Positive operators on three qubits: is AB + BA ≥ 0?

X, Y, Z are Pauli matrices, and a string is a product of them. Show that A and B are nonnegative, and decide whether AB + BA ≥ 0, as it would be for numbers.
  (a) A = 5 − X₁ − X₁X₃ − 3Y₁Y₃; B = 6 − 4Z₁Z₂ − 2X₂X₃ + X₂Z₃
  (b) A = 6 − 2X₁ + 3X₁X₃ − 2Y₁Y₃; B = 6 − Z₁Z₂ + X₂X₃ + 4X₂Z₃
  (c) A = 5 + 3X₁ + X₁X₃ + Y₁Y₃; B = 3 − 2Z₁Z₂ + X₂X₃ + X₂Z₃
  (d) A = 5 − X₁ + X₁X₃ − 3Y₁Y₃; B = 5 − Z₁Z₂ − X₂X₃ − 4X₂Z₃

Bounds are rounded outwards (lower ones down, upper ones up).

(a) A sum Σ aP of mutually anticommuting strings squares to Σ a², so it is at least −√(Σ a²). Splitting the terms into such groups,
  −X₁ − 3Y₁Y₃ ≥ −√(1 + 9) = −√10
  −X₁X₃ ≥ −1
and A ≥ 4 − √10 ≥ 0.83. Likewise
  −4Z₁Z₂ − 2X₂X₃ + X₂Z₃ ≥ −√(16 + 4 + 1) = −√21
and B ≥ 6 − √21 ≥ 1.41. If A and B commuted, that would settle it. But AB − BA = −8iY₁Z₂ − 8iY₁Z₂X₃ + 2iX₁X₂Y₃ + 24iX₁Z₂Y₃ − 12iY₁X₂Z₃ − 6iY₁X₂X₃.

Anticommuting pairs drop out of the symmetric product: AB + BA = 60 + 4X₁X₂X₃ − 2X₁X₂Z₃ − 12X₁ + 4X₁X₂ − 12X₁X₃ − 36Y₁Y₃ − 40Z₁Z₂ − 20X₂X₃ + 10X₂Z₃. The question is whether M = AB + BA = 60 + 2H is nonnegative, where H = 2X₁X₂X₃ − X₁X₂Z₃ − 6X₁ + 2X₁X₂ − 6X₁X₃ − 18Y₁Y₃ − 20Z₁Z₂ − 10X₂X₃ + 5X₂Z₃.

Take the state (unnormalized, with Z = 1 on ↑):
  |↑↑↑⟩ + 6|↑↑↓⟩ − 2|↑↓↓⟩ + 3|↓↑↑⟩ − |↓↑↓⟩ − 6|↓↓↑⟩ − |↓↓↓⟩ on sites 1, 2 and 3, with ⟨X₁⟩ = −1/44, ⟨X₁X₂⟩ = −5/22, ⟨X₁X₃⟩ = 29/44, ⟨Y₁Y₃⟩ = 31/44, ⟨Z₁Z₂⟩ = 15/22, ⟨X₂X₃⟩ = 1/44, ⟨X₂Z₃⟩ = −7/44, ⟨X₁X₂X₃⟩ = −43/44, ⟨X₁X₂Z₃⟩ = −1/22
This gives ⟨H⟩ = 2·(−43/44) + 1/22 − 6·(−1/44) + 2·(−5/22) − 6·(29/44) − 18·(31/44) − 20·(15/22) − 10·(1/44) + 5·(−7/44) = −1475/44 ≤ −33.5227. Then ⟨M⟩ = 60 + 2·(−1475/44) = −155/22 ≤ −7.0454, so the inequality is false. M's least eigenvalue (uncertified) is about −7.690.

(b) Grouping the terms,
  −2X₁ − 2Y₁Y₃ ≥ −√(4 + 4) = −2√2
  3X₁X₃ ≥ −3
and A ≥ 3 − 2√2 ≥ 0.17. Likewise
  −Z₁Z₂ + X₂X₃ + 4X₂Z₃ ≥ −√(1 + 1 + 16) = −3√2
and B ≥ 6 − 3√2 ≥ 1.75. But AB − BA = −4iY₁Z₂ + 6iY₁Z₂X₃ − 24iX₁X₂Y₃ + 4iX₁Z₂Y₃ + 4iY₁X₂Z₃ − 16iY₁X₂X₃.

Now AB + BA = 72 − 4X₁X₂X₃ − 16X₁X₂Z₃ − 24X₁ + 6X₁X₂ + 36X₁X₃ − 24Y₁Y₃ − 12Z₁Z₂ + 12X₂X₃ + 48X₂Z₃. The question is whether M = AB + BA = 72 + 2H is nonnegative, where H = −2X₁X₂X₃ − 8X₁X₂Z₃ − 12X₁ + 3X₁X₂ + 18X₁X₃ − 12Y₁Y₃ − 6Z₁Z₂ + 6X₂X₃ + 24X₂Z₃.

Take these blocks side by side:
  6|↑↑⟩ − |↑↓⟩ + 2|↓↑⟩ − 3|↓↓⟩ on sites 1 and 3, with ⟨X₁⟩ = ⟨Z₃⟩ = 3/5, ⟨Z₁⟩ = 12/25, ⟨X₃⟩ = −12/25, ⟨X₁X₃⟩ = −4/5, ⟨X₁Z₃⟩ = 9/25, ⟨Y₁Y₃⟩ = 16/25
  4|↑⟩ − 3|↓⟩ on site 2, with ⟨X₂⟩ = −24/25, ⟨Z₂⟩ = 7/25
A term's mean is the product of its parts' means in the blocks. This gives ⟨H⟩ = −2·(−4/5)·(−24/25) − 8·(9/25)·(−24/25) − 12·(3/5) + 3·(3/5)·(−24/25) + 18·(−4/5) − 12·(16/25) − 6·(12/25)·(7/25) + 6·(−24/25)·(−12/25) + 24·(−24/25)·(3/5) = −41.6448. Then ⟨M⟩ = 72 + 2·(−41.6448) = −11.2896, so the inequality is false. M's least eigenvalue is about −11.841.

(c) Grouping the terms,
  3X₁ + Y₁Y₃ ≥ −√(9 + 1) = −√10
  X₁X₃ ≥ −1
and A ≥ 4 − √10 ≥ 0.83. Likewise
  −2Z₁Z₂ + X₂X₃ + X₂Z₃ ≥ −√(4 + 1 + 1) = −√6
and B ≥ 3 − √6 ≥ 0.55. But AB − BA = 12iY₁Z₂ + 4iY₁Z₂X₃ − 2iX₁X₂Y₃ − 4iX₁Z₂Y₃ − 2iY₁X₂Z₃ + 2iY₁X₂X₃.

Now AB + BA = 30 + 6X₁X₂X₃ + 6X₁X₂Z₃ + 18X₁ + 2X₁X₂ + 6X₁X₃ + 6Y₁Y₃ − 20Z₁Z₂ + 10X₂X₃ + 10X₂Z₃. The question is whether M = AB + BA = 30 + 2H is nonnegative, where H = 3X₁X₂X₃ + 3X₁X₂Z₃ + 9X₁ + X₁X₂ + 3X₁X₃ + 3Y₁Y₃ − 10Z₁Z₂ + 5X₂X₃ + 5X₂Z₃.

Take the state:
  3|↑↑↑⟩ + 4|↑↑↓⟩ + 2|↑↓↓⟩ − |↓↑↑⟩ − |↓↑↓⟩ − 4|↓↓↑⟩ − 3|↓↓↓⟩ on sites 1, 2 and 3, with ⟨X₁⟩ = −13/28, ⟨X₁X₂⟩ = −13/14, ⟨X₁X₃⟩ = −15/28, ⟨Y₁Y₃⟩ = −9/28, ⟨Z₁Z₂⟩ = 11/14, ⟨X₂X₃⟩ = 13/28, ⟨X₂Z₃⟩ = −1/4, ⟨X₁X₂X₃⟩ = −27/28, ⟨X₁X₂Z₃⟩ = 1/14
This gives ⟨H⟩ = 3·(−27/28) + 3·(1/14) + 9·(−13/28) − 13/14 + 3·(−15/28) + 3·(−9/28) − 10·(11/14) + 5·(13/28) + 5·(−1/4) = −120/7 ≤ −17.1428. Then ⟨M⟩ = 30 + 2·(−120/7) = −30/7 ≤ −4.2857, so the inequality is false. M's least eigenvalue is about −4.420.

(d) Grouping the terms,
  −X₁ − 3Y₁Y₃ ≥ −√(1 + 9) = −√10
  X₁X₃ ≥ −1
and A ≥ 4 − √10 ≥ 0.83. Likewise
  −Z₁Z₂ − X₂X₃ − 4X₂Z₃ ≥ −√(1 + 1 + 16) = −3√2
and B ≥ 5 − 3√2 ≥ 0.75. But AB − BA = −2iY₁Z₂ + 2iY₁Z₂X₃ + 8iX₁X₂Y₃ + 6iX₁Z₂Y₃ − 6iY₁X₂Z₃ + 24iY₁X₂X₃.

Now AB + BA = 50 + 2X₁X₂X₃ + 8X₁X₂Z₃ − 10X₁ − 2X₁X₂ + 10X₁X₃ − 30Y₁Y₃ − 10Z₁Z₂ − 10X₂X₃ − 40X₂Z₃. The question is whether M = AB + BA = 50 + 2H is nonnegative, where H = X₁X₂X₃ + 4X₁X₂Z₃ − 5X₁ − X₁X₂ + 5X₁X₃ − 15Y₁Y₃ − 5Z₁Z₂ − 5X₂X₃ − 20X₂Z₃.

Take the state:
  6|↑↑↑⟩ + 5|↑↓↑⟩ − 2|↓↑↓⟩ − 3|↓↓↓⟩ on sites 1, 2 and 3, with ⟨X₁⟩ = ⟨X₁X₂⟩ = ⟨X₂X₃⟩ = ⟨X₁X₂Z₃⟩ = 0, ⟨X₁X₃⟩ = −27/37, ⟨Y₁Y₃⟩ = 27/37, ⟨Z₁Z₂⟩ = 8/37, ⟨X₂Z₃⟩ = 24/37, ⟨X₁X₂X₃⟩ = −28/37
This gives ⟨H⟩ = −28/37 + 5·(−27/37) − 15·(27/37) − 5·(8/37) − 20·(24/37) = −1088/37 ≤ −29.4054. Then ⟨M⟩ = 50 + 2·(−1088/37) = −326/37 ≤ −8.8108, so the inequality is false. M's least eigenvalue is about −8.929.